Completing the square for a soft Coulomb potential in two dimensions

(a) A particle in two dimensions has H = −∇² + V with V = −4/√(1 + r²) − 16/(1 + r²)^(3/2) (ħ²/2m = 1). E₀ is its lowest energy with angular momentum ℓ = 2. Bound E₀ from below by factorizing H, and from above by a trial state.
(b) As in (a), with V = −10/√(1 + r²) − 16/(1 + r²)^(3/2).
(c) As in (a), with V = −16/√(1 + r²) − 16/(1 + r²)^(3/2).

Bounds are rounded outwards (lower ones down, upper ones up). Gaps, and the percentages by which bounds miss, come from the rounded numbers as printed.

(a) Writing ψ = r²e^(2iθ)f(r) makes f a radial function in 6 dimensions, with ∇²f = f″ + 5f′/r and weight r⁵. Put y = 1/√(1 + r²) ∈ (0, 1], so that y′ = −ry³, r² = 1/y² − 1 and V = −4y − 16y³.

For real W(r), integrating ‖f′ + Wf‖² by parts gives H = A†A + U, with A = d/dr + W and U = V + div W − W², where div W = W′ + 5W/r. As A†A ≥ 0, E₀ ≥ inf U, and a number lies under U if the difference can be written with no negative term.

With W = ary², U = −4y + (4a − a²)y² − 16y³ + (a² + 2a)y⁴, and inf U is largest near a = 3.89. For W = 4ry²,
  div W = 16y² + 8y⁴ and W² = 16y² − 16y⁴
  U = −4y − 16y³ + 24y⁴
  U + 11/4 = 11/4 − 4y − 16y³ + 24y⁴ = 24(y² − y/3 − 1/6)² + (16/3)(y − 5/8)² ≥ 0
so E₀ ≥ −11/4 = −2.75.

Upper bound. The mean energy of any trial state is at least E₀. Take f = φ = y^(9/2), so that f′/φ = −9ry²/2. Averaging over the normalized φ², ⟨yⁿ⁺²⟩/⟨yⁿ⟩ = (n + 3)/(n + 9) and ⟨y⟩ = 35/64 (a ratio of beta functions), so ⟨y⟩ = 35/64, ⟨y²⟩ = 1/3, ⟨y³⟩ = 7/32 and ⟨y⁴⟩ = 5/33. Then
  kinetic = ⟨81y²/4 − 81y⁴/4⟩ = 27/4 − 135/44 = 81/22
  potential = ⟨−4y − 16y³⟩ = −35/16 − 7/2 = −91/16
and E₀ ≤ 81/22 − 91/16 = −353/176 < −2.00.

So −2.75 ≤ E₀ ≤ −2.00, a gap of 34% of the binding energy. Numerically (uncertified) E₀ ≈ −2.180. On the same scale the lower bound misses it by 26%, and the upper by 8.3%. In the numerical state, ⟨A†A⟩ makes up 16% of E₀ + 11/4 and ⟨U + 11/4⟩ the other 84%.

(b) Put y = 1/√(1 + r²) ∈ (0, 1], so that y′ = −ry³, r² = 1/y² − 1 and V = −10y − 16y³.

With W = ary², U = −10y + (4a − a²)y² − 16y³ + (a² + 2a)y⁴, and inf U is largest near a = 4.42. For W = 4ry²,
  div W = 16y² + 8y⁴ and W² = 16y² − 16y⁴
  U = −10y − 16y³ + 24y⁴
  U + 27/4 = 27/4 − 10y − 16y³ + 24y⁴ = 24(y² − y/3 − 1/4)² + (28/3)(y − 3/4)² ≥ 0
so E₀ ≥ −27/4 = −6.75.

Upper bound. Take f = φ = y⁵, so that f′/φ = −5ry². Averaging over the normalized φ², ⟨yⁿ⁺²⟩/⟨yⁿ⟩ = (n + 4)/(n + 10) and ⟨y⟩ = 64/105 (a ratio of beta functions), so ⟨y⟩ = 64/105, ⟨y²⟩ = 2/5, ⟨y³⟩ = 64/231 and ⟨y⁴⟩ = 1/5. Then
  kinetic = ⟨25y² − 25y⁴⟩ = 10 − 5 = 5
  potential = ⟨−10y − 16y³⟩ = −128/21 − 1024/231 = −2432/231
and E₀ ≤ 5 − 2432/231 = −1277/231 < −5.52.

So −6.75 ≤ E₀ ≤ −5.52, a gap of 21% of the binding energy. Numerically (uncertified) E₀ ≈ −5.783. On the same scale the lower bound misses it by 17%, and the upper by 4.5%. In the numerical state, ⟨A†A⟩ makes up 27% of E₀ + 27/4 and ⟨U + 27/4⟩ the other 73%.

(c) Put y = 1/√(1 + r²) ∈ (0, 1], so that y′ = −ry³, r² = 1/y² − 1 and V = −16y − 16y³.

With W = ary², U = −16y + (4a − a²)y² − 16y³ + (a² + 2a)y⁴, and inf U is largest near a = 4.85. For W = 5ry²,
  div W = 20y² + 10y⁴ and W² = 25y² − 25y⁴
  U = −16y − 5y² − 16y³ + 35y⁴
  U + 54/5 = 54/5 − 16y − 5y² − 16y³ + 35y⁴ = (y − 2/3)²(13/9 + 92y/3 + 35y²) + (170/9)(y − 11/15)² ≥ 0
so E₀ ≥ −54/5 = −10.8.

Upper bound. Take f = φ = y^(11/2), so that f′/φ = −11ry²/2. Averaging over the normalized φ², ⟨yⁿ⁺²⟩/⟨yⁿ⟩ = (n + 5)/(n + 11) and ⟨y⟩ = 21/32 (a ratio of beta functions), so ⟨y⟩ = 21/32, ⟨y²⟩ = 5/11, ⟨y³⟩ = 21/64 and ⟨y⁴⟩ = 35/143. Then
  kinetic = ⟨121y²/4 − 121y⁴/4⟩ = 55/4 − 385/52 = 165/26
  potential = ⟨−16y − 16y³⟩ = −21/2 − 21/4 = −63/4
and E₀ ≤ 165/26 − 63/4 = −489/52 < −9.40.

So −10.80 ≤ E₀ ≤ −9.40, a gap of 14% of the binding energy. Numerically (uncertified) E₀ ≈ −9.691. On the same scale the lower bound misses it by 11%, and the upper by 3.0%. In the numerical state, ⟨A†A⟩ makes up 15% of E₀ + 54/5 and ⟨U + 54/5⟩ the other 85%.